The best order of 5 unequal line charges in a linear harmonic trap

5 classical particles move on the x axis: 2 of kind A (charge q = 2, trap energy x²) and 3 of kind B (charge q = 3, trap energy 1.5x²). A pair at distance r adds −qq′ ln r. Find the order in the ground state, and enclose its energy E₀.

Bounds, including the cost of other orders, are rounded outwards (lower ones down, upper ones up), and the closest rival's energy down and its slack up. Percentages come from the printed bounds.

Clusters first. Write each trap energy as kx²/2. The k total 13, so Lagrange's identity bounds the trap energy below by Σ_pairs kk′r²/26, and each pair can be minimized alone.
pair | number | energy | best r | minimum
AA | 1 | (2/13)r² − 4 ln r | 3.606 | −3.1299
AB | 6 | (3/13)r² − 6 ln r | 3.606 | −4.6948
BB | 3 | (9/26)r² − 9 ln r | 3.606 | −7.0423
So E₀ ≥ −52.43. The sum of a triple's three such pair energies has the minimum (certified as below) ABA −10.815 (×3), ABB −14.133 (×6), BBB −18.008 (×1). Each pair lies in 3 triples, and dividing the total by 3 gives E₀ ≥ −45.09. The 5 clusters of 4, divided by 3, give −40.41.

In a fixed order each pair energy is convex in x′ − x, so it lies above its tangent at trial positions, a constant force qq′/r. The particles then decouple. With G the net force on one from the others, minimizing kx²/2 − Gx gives E ≥ E_trial − Σ (kx − G)²/(2k) for that whole order. Take ABBBA at −3.5, −1.8, 0, 1.8, 3.5. For each later particle, a row gives the distance, the pair energy and the force on that particle.
A₁ | 1.7, −3.184, 3.529 | 3.5, −7.517, 1.714 | 5.3, −10.006, 1.132 | 7, −7.784, 0.571
B₂ | 1.8, −5.29, 5 | 3.6, −11.528, 2.5 | 5.3, −10.006, 1.132
B₃ | 1.8, −5.29, 5 | 3.5, −7.517, 1.714
B₄ | 1.7, −3.184, 3.529
particle | G | kx | slack
A₁ | −6.946 | −7 | 0.000729
B₂ | −5.103 | −5.4 | 0.0147
B₃ | 0 | 0 | 0
B₄ | 5.103 | 5.4 | 0.0147
A₅ | 6.946 | 7 | 0.000729
The rows' pair energies sum to −28.491 − 26.824 − 12.807 − 3.184, and the trap adds 34.220. The minimum for ABBBA is therefore in [−37.117, −37.085].

trial for ABBBA | lower | upper | gap/(Σ_pairs qq′)
equal spacing 1.7 from −3.4, matched to the equilibrium | −37.16 | −37.04 | 0.18%
equilibrium rounded to 0.1 | −37.117 | −37.085 | 0.048%
equilibrium rounded to 0.01 | −37.0982 | −37.0970 | 0.0018%
equilibrium rounded to 0.001 | −37.09736183 | −37.09736083 | 1.5×10⁻⁶%
Here Σ_pairs qq′ = 67. Measured from the final upper bound, the cluster bounds leave 23%, 12% and 4.9%.

The closest rival, AABBB, taken at −3.5, −2.1, −0.6, 1.2, 3.1, has the unbalanced forces −0.112, 0.085, 0.437, −0.242, −0.068, so it can't go below its energy less its slack, −36.897 − 0.048 = −36.945. Certifying all 6 orders (up to reflection) at their equilibria, in interval arithmetic, took under 0.01 s.
rank | order | spacings | E, at least
1 | ABBBA | 1.71, 1.76, 1.76, 1.71 | −37.09736111
2 | AABBB | 1.43, 1.52, 1.74, 1.90 | −36.911
3 | ABBAB | 1.71, 1.76, 1.50, 1.63 | −36.886
4 | ABABB | 1.70, 1.50, 1.48, 1.90 | −36.847
5 | BABAB | 1.62, 1.49, 1.49, 1.62 | −36.672
6 | BAABB | 1.61, 1.24, 1.47, 1.89 | −36.621
The first equilibrium's energy is at most −37.09736110. So −37.09736111 ≤ E₀ ≤ −37.09736110, and the ground state is ABBBA. Any inequivalent order costs at least 0.18 more, about 0.27% of Σ_pairs qq′.